Casimir inequalities for the spin-(½, 2, ½, 1, 1) Heisenberg Lieb ladder

Each cell n ∈ ℤ has spins aₙ, bₙ, cₙ, dₙ and fₙ of lengths ½, 2, ½, 1 and 1 (ħ = 1), and

H = Σₙ [aₙ·dₙ + dₙ·aₙ₊₁ + cₙ·fₙ + fₙ·cₙ₊₁ + 2 (aₙ·bₙ + bₙ·cₙ)].

Bound the ground-state energy per cell, e, in exact rationals by adding angular momenta.

Bounds and percentage ranges are rounded outwards (lower ends down, upper ends up). The gap and percentages come from the printed bounds.

Averaged over n, let x = ⟨aₙ·dₙ + cₙ·fₙ + dₙ·aₙ₊₁ + fₙ·cₙ₊₁⟩/4 and y = ⟨aₙ·bₙ + bₙ·cₙ⟩/2, so that e = 4x + 4y. A block here is two groups of spins, with one coupling inside each and one between them. The pairs in a group of total length A add up to [A(A + 1) − Σs(s + 1)]/2, and groups of lengths A ≥ B have a scalar product in [−B(A + 1), AB]. A block's lowest level, averaged over its images under the lattice's symmetries, is a linear inequality on the means, and a linear program combines these.

Single bonds give x ≥ −1 and y ≥ −3/2, so e ≥ −4 − 6 = −10.

Blocks of three spins:
- a₁·(b₁ + d₁) ≥ −½×(3 + 1), so x + y ≥ −2 (the last optimum had −5/2).
Then e = 4(x + y) ≥ −8. An optimal point is x = −3/4, y = −5/4. Such blocks of four, five or six gain nothing in x and y alone.

All two-group blocks of up to six among seven consecutive spins (ordered a₁, b₁, c₁, d₁, f₁, a₂, …), with 13 unknowns, stay at −8.

From above, take products of blocks in which two groups at full length are coupled to their least total spin. The projection theorem gives the moments, and a bond between blocks has their product. Periods of 1 and 2 cells were searched.
- Single spins, repeated every cell: point a₁, c₁ up and b₁, d₁, f₁ down. Then x = −1/2 and y = −1, so e ≤ −6.
- Pairs, repeated every cell: couple b₁ with c₁ to total spin 3/2, pointing down, so that ⟨b₁·c₁⟩ = −3/2, ⟨bᶻ₁⟩ = −9/5 and ⟨cᶻ₁⟩ = 3/10; point a₁ up and d₁, f₁ down. Then x = (−2×3/10 − 2×1/2)/4 = −2/5 and y = (−9/10 − 3/2)/2 = −6/5, so e ≤ −32/5 = −6.4.
- Up to five spins, repeated every cell: couple b₁ with a₁ + c₁ (spin 1) to total spin 1, pointing up, so that, for example, ⟨a₁·b₁⟩ = −3/2, ⟨bᶻ₁⟩ = 3/2 and ⟨aᶻ₁⟩ = −1/4; point d₁, f₁ up. Then x = −1/4 and y = −3/2, so e ≤ −7.

Numerically, locally translation-invariant density matrices on 8 spins certify e ≥ −7.615 (2 s for the best cluster tried), and a matrix-product state of bond dimension 32 certifies e ≤ −7.601 (1 s). The gap between the rational bounds −8 and −7 is 1.00, about 13% of |e| ≈ 7.601. By the numerical bounds, the rational lower bound's own error is 38 to 40% of that gap.

The matrix-product state has x = −0.510 and y = −1.390 (uncertified).

With coupling J on the y bonds, e = 4x + 2Jy. Other blocks then matter too:
- a₂·(d₁ + d₂) ≥ −½×(2 + 1), so x ≥ −3/4.
- a₂·(d₁ + b₂ + d₂) ≥ −½×(4 + 1), so 2x + y ≥ −5/2.

J | optimal x, y | e ≥
0 to 1 | −3/4, −1 | −3 − 2J
1 to 4 | −1/2, −3/2 | −2 − 3J